Anticommuting sets for the transverse-field Ising model on a graph of seven sites and eight bonds

Each site has a spin ½ with Pauli matrices X, Y, Z, and a string is a product of these. Enclose the lowest eigenvalue E₀ of
  (a) H = −Z₁Z₂ − 2Z₂Z₃ − Z₂Z₄ − 3Z₃Z₄ − 2Z₃Z₅ − Z₄Z₅ − 2Z₄Z₆ − Z₅Z₇ − X₁ − X₂ − X₃ − 2X₄ − X₅ − X₆ − X₇
  (b) H = −3Z₁Z₂ − 3Z₂Z₃ − 3Z₂Z₄ − 3Z₃Z₄ − 3Z₃Z₅ − 3Z₄Z₅ − 3Z₄Z₆ − 3Z₅Z₇ − 2X₁ − 2X₂ − 2X₃ − 2X₄ − 2X₅ − 2X₆ − 2X₇

Bounds are rounded outwards (lower ones down, upper ones up). Percentages come from the rounded numbers as printed.

(a) Giving each term its own lowest eigenvalue, E₀ ≥ −21. These terms anticommute:
  Z₁Z₂ with X₁, X₂
  Z₂Z₃ with X₂, X₃
  Z₂Z₄ with X₂, X₄
  Z₃Z₄ with X₃, X₄
  Z₃Z₅ with X₃, X₅
  Z₄Z₅ with X₄, X₅
  Z₄Z₆ with X₄, X₆
  Z₅Z₇ with X₅, X₇
A sum Σ aP of mutually anticommuting strings squares to Σ a², so it is at least −√(Σ a²). Splitting the terms into such groups,
  −X₁ − Z₁Z₂ ≥ −√(1 + 1) = −√2
  −X₂ − 2Z₂Z₃ ≥ −√(1 + 4) = −√5
  −X₃ − 2Z₃Z₅ ≥ −√(1 + 4) = −√5
  −2X₄ − 3Z₃Z₄ ≥ −√(4 + 9) = −√13
  −X₅ − Z₄Z₅ ≥ −√(1 + 1) = −√2
  −X₆ − 2Z₄Z₆ ≥ −√(1 + 4) = −√5
  −X₇ − Z₅Z₇ ≥ −√(1 + 1) = −√2
  −Z₂Z₄ ≥ −1
and E₀ ≥ −1 − 3√2 − 3√5 − √13 ≥ −15.5564.

Putting a = ⟨P⟩ gives Σ⟨P⟩² ≤ 1 on any such set. These inequalities can be added with weights, even where the sets overlap. The weighted sets
  4 × {Z₁Z₂, X₁}
  6 × {Z₂Z₃, X₂}
  3 × {Z₂Z₄, X₄}
  5 × {Z₃Z₄, X₃}
  4 × {Z₃Z₄, X₄}
  6 × {Z₃Z₅, X₅}
  3 × {Z₄Z₅, X₄}
  1 × {Z₄Z₆, X₄}
  5 × {Z₄Z₆, X₆}
  4 × {Z₅Z₇, X₇}
add up to 4⟨Z₁Z₂⟩² + 6⟨Z₂Z₃⟩² + 3⟨Z₂Z₄⟩² + 9⟨Z₃Z₄⟩² + 6⟨Z₃Z₅⟩² + 3⟨Z₄Z₅⟩² + 6⟨Z₄Z₆⟩² + 4⟨Z₅Z₇⟩² + 4⟨X₁⟩² + 6⟨X₂⟩² + 5⟨X₃⟩² + 11⟨X₄⟩² + 6⟨X₅⟩² + 5⟨X₆⟩² + 4⟨X₇⟩² ≤ 41. By Cauchy–Schwarz, with each squared coupling divided by its coefficient in that sum,
  ⟨H⟩² ≤ 41·(1/4 + 4/6 + 1/3 + 9/9 + 4/6 + 1/3 + 4/6 + 1/4 + 1/4 + 1/6 + 1/5 + 4/11 + 1/6 + 1/5 + 1/4) = 12997/55,
so E₀ ≥ −15.3724.

For an upper bound, take these blocks side by side (unnormalized, with Z = 1 on ↑):
  |↑↑⟩ + 3|↑↓⟩ + |↓↑⟩ + 7|↓↓⟩ on sites 1 and 2, with ⟨X₁⟩ = 11/15, ⟨X₂⟩ = 1/3, ⟨Z₂⟩ = −14/15, ⟨Z₁Z₂⟩ = 2/3
  |↓↑⟩ + 6|↓↓⟩ on sites 3 and 4, with ⟨X₃⟩ = 0, ⟨Z₃⟩ = −1, ⟨X₄⟩ = 12/37, ⟨Z₄⟩ = −35/37, ⟨Z₃Z₄⟩ = 35/37
  |↑↑⟩ + |↑↓⟩ + 3|↓↑⟩ + 7|↓↓⟩ on sites 5 and 7, with ⟨X₅⟩ = 1/3, ⟨Z₅⟩ = −14/15, ⟨X₇⟩ = 11/15, ⟨Z₅Z₇⟩ = 2/3
  |↑⟩ + 4|↓⟩ on site 6, with ⟨X₆⟩ = 8/17, ⟨Z₆⟩ = −15/17
A term's mean is the product of its parts' means in the blocks. This gives ⟨H⟩ = −2/3 − 2·(−14/15)·(−1) − (−14/15)·(−35/37) − 3·(35/37) − 2·(−1)·(−14/15) − (−35/37)·(−14/15) − 2·(−35/37)·(−15/17) − 2/3 − 11/15 − 1/3 − 2·(12/37) − 1/3 − 8/17 − 11/15 = −3721/255 ≤ −14.5921.

Hence −15.3724 ≤ E₀ ≤ −14.5921, a gap of 5.3% of the trial energy's depth below the spectrum's mean (at 0). Numerically (uncertified) E₀ ≈ −14.7286, so the lower bound has 83% of the slack. In the numerical ground state the sets have Σ⟨P⟩² ≈ 0.98, 0.97, 0.92, 0.91, 0.98, 0.97, 0.92, 0.80, 0.94, 0.98. Equality in the bound would need, among other things, ⟨X₃⟩ ≈ 0.53, ⟨X₄⟩ ≈ 0.48 and ⟨X₂⟩ ≈ 0.44, where that state has 0.17, 0.30 and 0.29.

(b) Term by term, E₀ ≥ −38. Grouping the terms,
  −2X₁ − 3Z₁Z₂ ≥ −√(4 + 9) = −√13
  −2X₂ − 3Z₂Z₃ ≥ −√(4 + 9) = −√13
  −2X₃ − 3Z₃Z₄ ≥ −√(4 + 9) = −√13
  −2X₄ − 3Z₂Z₄ ≥ −√(4 + 9) = −√13
  −2X₅ − 3Z₃Z₅ ≥ −√(4 + 9) = −√13
  −2X₆ − 3Z₄Z₆ ≥ −√(4 + 9) = −√13
  −2X₇ − 3Z₅Z₇ ≥ −√(4 + 9) = −√13
  −3Z₄Z₅ ≥ −3
and E₀ ≥ −3 − 7√13 ≥ −28.2389.

The weighted sets
  4 × {Z₁Z₂, X₁}
  4 × {Z₂Z₃, X₂}
  1 × {Z₂Z₄, X₂}
  3 × {Z₂Z₄, X₄}
  4 × {Z₃Z₄, X₃}
  1 × {Z₃Z₅, X₃}
  3 × {Z₃Z₅, X₅}
  2 × {Z₄Z₅, X₄}
  2 × {Z₄Z₅, X₅}
  4 × {Z₄Z₆, X₆}
  4 × {Z₅Z₇, X₇}
add up to 4⟨Z₁Z₂⟩² + 4⟨Z₂Z₃⟩² + 4⟨Z₂Z₄⟩² + 4⟨Z₃Z₄⟩² + 4⟨Z₃Z₅⟩² + 4⟨Z₄Z₅⟩² + 4⟨Z₄Z₆⟩² + 4⟨Z₅Z₇⟩² + 4⟨X₁⟩² + 5⟨X₂⟩² + 5⟨X₃⟩² + 5⟨X₄⟩² + 5⟨X₅⟩² + 4⟨X₆⟩² + 4⟨X₇⟩² ≤ 32. By Cauchy–Schwarz,
  ⟨H⟩² ≤ 32·(9/4 + 9/4 + 9/4 + 9/4 + 9/4 + 9/4 + 9/4 + 9/4 + 4/4 + 4/5 + 4/5 + 4/5 + 4/5 + 4/4 + 4/4) = 3872/5,
so E₀ ≥ −44√10/5 ≥ −27.8281.

For an upper bound, take these blocks side by side:
  |↑⟩ + 3|↓⟩ on site 1, with ⟨X₁⟩ = 3/5, ⟨Z₁⟩ = −4/5
  |↑↓⟩ + |↓↑⟩ + 7|↓↓⟩ on sites 2 and 4, with ⟨X₂⟩ = ⟨X₄⟩ = 14/51, ⟨Z₂⟩ = ⟨Z₄⟩ = −49/51, ⟨Z₂Z₄⟩ = 47/51
  |↑↓⟩ + |↓↑⟩ + 7|↓↓⟩ on sites 3 and 5, with ⟨X₃⟩ = ⟨X₅⟩ = 14/51, ⟨Z₃⟩ = ⟨Z₅⟩ = −49/51, ⟨Z₃Z₅⟩ = 47/51
  |↑⟩ + 3|↓⟩ on site 6, with ⟨X₆⟩ = 3/5, ⟨Z₆⟩ = −4/5
  |↑⟩ + 3|↓⟩ on site 7, with ⟨X₇⟩ = 3/5, ⟨Z₇⟩ = −4/5
This gives ⟨H⟩ = −3·(−4/5)·(−49/51) − 3·(−49/51)·(−49/51) − 3·(47/51) − 3·(−49/51)·(−49/51) − 3·(47/51) − 3·(−49/51)·(−49/51) − 3·(−49/51)·(−4/5) − 3·(−49/51)·(−4/5) − 2·(3/5) − 2·(14/51) − 2·(14/51) − 2·(14/51) − 2·(14/51) − 2·(3/5) − 2·(3/5) ≤ −26.5510.

Hence −27.8281 ≤ E₀ ≤ −26.5510, a gap of 4.8% of the trial energy's depth below the spectrum's mean (at 0). Numerically E₀ ≈ −26.7290, so the lower bound has 86% of the slack. In the ground state the sets have Σ⟨P⟩² ≈ 0.97, 0.95, 0.96, 0.93, 0.97, 0.94, 0.95, 0.93, 0.96, 0.98, 0.97. Equality in the bound would need, among other things, ⟨X₄⟩ ≈ 0.46, ⟨X₃⟩ ≈ 0.46 and ⟨X₂⟩ ≈ 0.46, where that state has 0.19, 0.23 and 0.25.